Weighted clusters for the spin-1/2 ring-exchange model on the dice lattice with the diagonals of its squares, J = (1, 1, 1), K = 0.05

Spins 1/2 sit on the infinite dice lattice with the diagonals of its squares. Its 2D cell has three sites (A, B1, B2), and B1(1,0) is B1 shifted by (1,0) cells. Each cell's twelve bonds form three symmetry classes:
class 1, J₁ = 1: A–B1, A–B1(1,0), A–B1(0,1), A–B2, A–B2(0,1), A–B2(−1,1) (making a connected net)
class 2, J₂ = 1: B1–B2, B1–B2(−1,0), B1–B2(−1,1) (diagonals, making a connected net)
class 3, J₃ = 1: A–A(1,0), A–A(0,1), A–A(1,−1) (diagonals, making a connected net)
H = Σ J Sᵢ·Sⱼ + K Σ R counts each bond once, with K = 0.05 and ħ = 1. Each cell has a term R on the rings A–A(0,1)–A(1,0)–A(1,−1), A–A(0,1)–A(1,1)–A(1,0) and A–A(1,−1)–A(2,−1)–A(1,0). It is the cyclic permutation of the four spins plus its inverse. Bound the ground-state energy per site, e.

Bounds are rounded outwards (lower ones down, upper ones up). Unless stated otherwise, gaps and percentages come from the printed numbers.

Let c₁, c₂, c₃ be the means of ⟨S·S⟩ over each class and r that of ⟨R⟩ over the rings. Then e = 2c₁ + c₂ + c₃ + 0.05 r. One bond has S·S = −3/4, 1/4 at total spin 0, 1, with levels −0.75, 0.25. R lies between −2 and 2. Term by term, e ≥ −4 × 0.75 − 0.1 = −3.1000.

Any state bounds e from above. These repeat a unit along the given cell vectors, perhaps with commuting or disjoint gates on top, so that interval arithmetic can evaluate them on the infinite lattice.
optimized unit | repeated by | e ≤
twelve unentangled spins | (2,0) (0,2) | −0.3833
one 15-site cluster | (2,−3) (1,1) | −0.5112
one 12-site cluster joined by three 4-site gates | (2,0) (0,2) | −0.5431

For Anderson's cluster bound, spread one cell's total couplings, 6 for c₁, 3 for c₂, 3 for c₃ and 0.15 for r, over the matching terms in a cluster, to make an operator W. Averaged over its symmetry copies, ⟨W⟩ = 3e in the ground state, so e ≥ λ/3 for its lowest eigenvalue λ. The weights can be tuned, and other terms added with weights that cancel over equivalent places, since neither changes that average. These are five of 38 clusters tried with tuned weights, each the best trade-off of bound and simplicity in its size range, except IV, picked as a weaker contrast:
I, B1 with its six neighbours and one further site: B1, A, A(−1,0), A(0,−1), B2(−1,0), B2, B2(−1,1), A(−1,−1)
II, B1 with its six neighbours and three further sites: B1, A, A(−1,0), A(0,−1), B2, B2(−1,0), B2(−1,1), A(1,−1), A(−1,1), A(−1,−1)
III, a triangle with ten of its twelve neighbours: A, B1, B2, A(0,−1), A(0,1), A(−1,0), A(1,−1), B1(1,0), B2(−1,1), A(1,0), A(−1,1), B2(−1,0), B1(1,−1)
IV, A with its twelve neighbours: A, B1, B2, B1(1,0), B1(0,1), B2(0,1), B2(−1,1), A(1,0), A(−1,0), A(0,1), A(0,−1), A(1,−1), A(−1,1)
V, a tetrahedron with twelve of its 16 neighbours: A, B1, B2, A(0,−1), A(−1,0), A(1,−1), A(0,1), A(0,−2), B1(1,0), B2(−1,0), B1(1,−1), B2(−1,1), A(1,0), A(−1,1), A(−1,−1), A(1,−2)

The table has certified lower bounds on e, with the number of free weights in brackets. The gap is from a row's best bound to the best trial state's energy, relative to 0.5556, that state's depth below the infinite-temperature energy 0.0125.
cluster | sites | bonds by class | equal weights | tuned weights | added pair terms | added four-site terms | gap | seconds
I | 8 | 10+3+5 | −0.9115 | −0.7439 (8) | −0.7414 (11) | −0.7227 (56) | 32% | 0.3
II | 10 | 12+3+9 | −0.8660 | −0.7262 (3) | −0.7262 (4) | −0.7177 (14) | 31% | 0.4
III | 13 | 16+5+12 | −0.8319 | −0.6854 (18) | −0.6745 (35) | not run | 24% | 4
IV | 13 | 18+6+12 | −0.7505 | −0.6953 (2) | none free | −0.6906 (10) | 27% | 2
V | 16 | 18+5+19 | −0.8336 | −0.6747 (13) | −0.6616 (28) | not run | 21% | 33
On V, tuned weights close 55% of the gap from −0.8336 and added pair terms 4.5%.

Number the sites of V from 1 to 16. Each row's terms share its weight evenly.
for | terms | equal weight | mean in a ground state of that W | tuned weight
c₁ | 1–2, 1–3, 2–4, 3–4 | 4/3 | −0.026 | 2.953
c₁ | 1–9, 1–12, 4–10, 4–11 | 4/3 | −0.163 | 1.056
c₁ | 2–5, 3–6 | 2/3 | 0.122 | 1.065
c₁ | 5–10, 5–12, 6–9, 6–11 | 4/3 | −0.291 | 0.777
c₁ | 9–13, 10–15, 11–16, 12–14 | 4/3 | −0.349 | 0.149
c₂ | 2–3 | 0.6 | −0.376 | 0.998
c₂ | 2–10, 2–12, 3–9, 3–11 | 2.4 | −0.337 | 2.002
c₃ | 1–4 | 3/19 | −0.324 | 0.427
c₃ | 1–5, 1–6, 4–5, 4–6 | 12/19 | −0.069 | 1.196
c₃ | 1–7, 4–8 | 6/19 | −0.223 | 0.271
c₃ | 1–13, 1–14, 4–15, 4–16 | 12/19 | 0.076 | 0.606
c₃ | 5–14, 5–15, 6–13, 6–16 | 12/19 | 0.031 | 0.349
c₃ | 7–13, 7–14, 8–15, 8–16 | 12/19 | −0.377 | 0.151
r | 5–4–6–1 | 3/220 | −0.561 | 0.016
r | 4–1–6–16, 4–1–13–6, 5–14–1–4, 15–5–1–4 | 3/55 | −0.383 | 0.074
r | 1–7–13–6, 5–14–7–1, 8–4–6–16, 15–5–4–8 | 3/55 | −1.013 | 0.049
r | 14–1–13–7, 15–8–16–4 | 3/110 | −0.800 | 0.011
Equal weights let c₁ be −0.349 on 9–13 but 0.122 on the equivalent 2–5. Tuning gives these two terms the weights 0.037 and 0.53, and both means become −0.080 in a mixture of the tuned W's lowest states. For total Sᶻ = 0, 1, 2, 3, 4, W's lowest levels are −2.0241, −2.0236, −2.0196, −1.9904, −1.8558, and no other sector goes below the least of them. With these rounded weights, interval Cholesky factorization proves W ≥ −2.0241, so e ≥ −0.6747.

That optimum still tells apart operators that the lattice makes equivalent. Added terms equalize the sets (a), (b) and (c) in turn, each the best of up to four tried, using eight of the 15 further free weights.
set | added terms | mean just before its turn | weight
(a) | S·S on 1–10, 1–11, 4–9, 4–12 | 0.124 | 0.329
(a) | S·S on 2–6, 3–5 | 0.102 | 0.17
(a) | S·S on 2–14, 2–15, 3–13, 3–16 | 0.087 | −0.363
(a) | S·S on 7–9, 7–12, 8–10, 8–11 | −0.013 | −0.136
(b) | S·S on 2–7, 2–8, 3–7, 3–8 | 0.001 | 0.217
(b) | S·S on 2–13, 2–16, 3–14, 3–15 | −0.046 | −0.08
(b) | S·S on 5–9, 5–11, 6–10, 6–12 | −0.032 | 0.016
(b) | S·S on 9–14, 10–16, 11–15, 12–13 | 0.064 | 0.054
(b) | S·S on 9–16, 10–14, 11–13, 12–15 | −0.119 | −0.207
(c) | S·S on 7–10, 7–11, 8–9, 8–12 | −0.050 | −0.034
(c) | S·S on 9–15, 10–13, 11–14, 12–16 | 0.014 | 0.034
The 17 earlier weights are now 3.089, 1.032, 1.068, 0.673, 0.138, 1.023, 1.977, 0.483, 1.22, 0.299, 0.571, 0.25, 0.177, 0.017, 0.061, 0.052, 0.02. With this rounding, W ≥ −1.9877, so e ≥ −0.6626, a gain of 0.0121. With unrounded weights, the three steps bring 55%, 42% and 3% of the gain. The table's −0.6616 comes from a separate certificate, with all 28 free weights tuned to seven decimals.

The best lower bound is the table's entry for V with added pair terms, whose certificate isn't printed. So −0.6616 ≤ e ≤ −0.5431, which is 0.1598 to 0.2783 below the unentangled state's −0.3833.
uncertified mean | optimum of cluster V | best trial state | difference × coefficient in e
c₁ | −0.0782 | −0.0698 | 0.0168
c₂ | −0.3367 | −0.2853 | 0.0514
c₃ | −0.1449 | −0.1154 | 0.0295
r | −0.4704 | −0.0578 | 0.0206
The last column adds up to 0.1183, which differs from cluster V's gap of 0.1185 owing to rounding.

Retuning cluster III, without added terms, at other values of K gives these bounds, beside its uncertified means:
K | e ≥ | c₁ | c₂ | c₃ | r
−0.55 | −1.4039 | −0.17 | −0.22 | 0.24 | 1.96
−0.35 | −1.0180 | −0.19 | −0.20 | 0.22 | 1.88
−0.15 | −0.7375 | −0.05 | −0.38 | −0.19 | 0.47
0.25 | −0.8952 | −0.05 | −0.38 | −0.13 | −1.16
0.45 | −1.1345 | −0.03 | −0.40 | −0.12 | −1.22
0.85 | −1.6282 | −0.02 | −0.40 | −0.12 | −1.24
Used as a trial state at another K, the original ground state has energy e + (r)(K − 0.05), which can't be below that row's bound. Since e ≤ −0.5431, K = 0.85 gives r ≥ (−1.6282 + 0.5431)/0.8 ≥ −1.357 and K = −0.15 gives r ≤ (−0.7375 + 0.5431)/(−0.2) ≤ 0.972.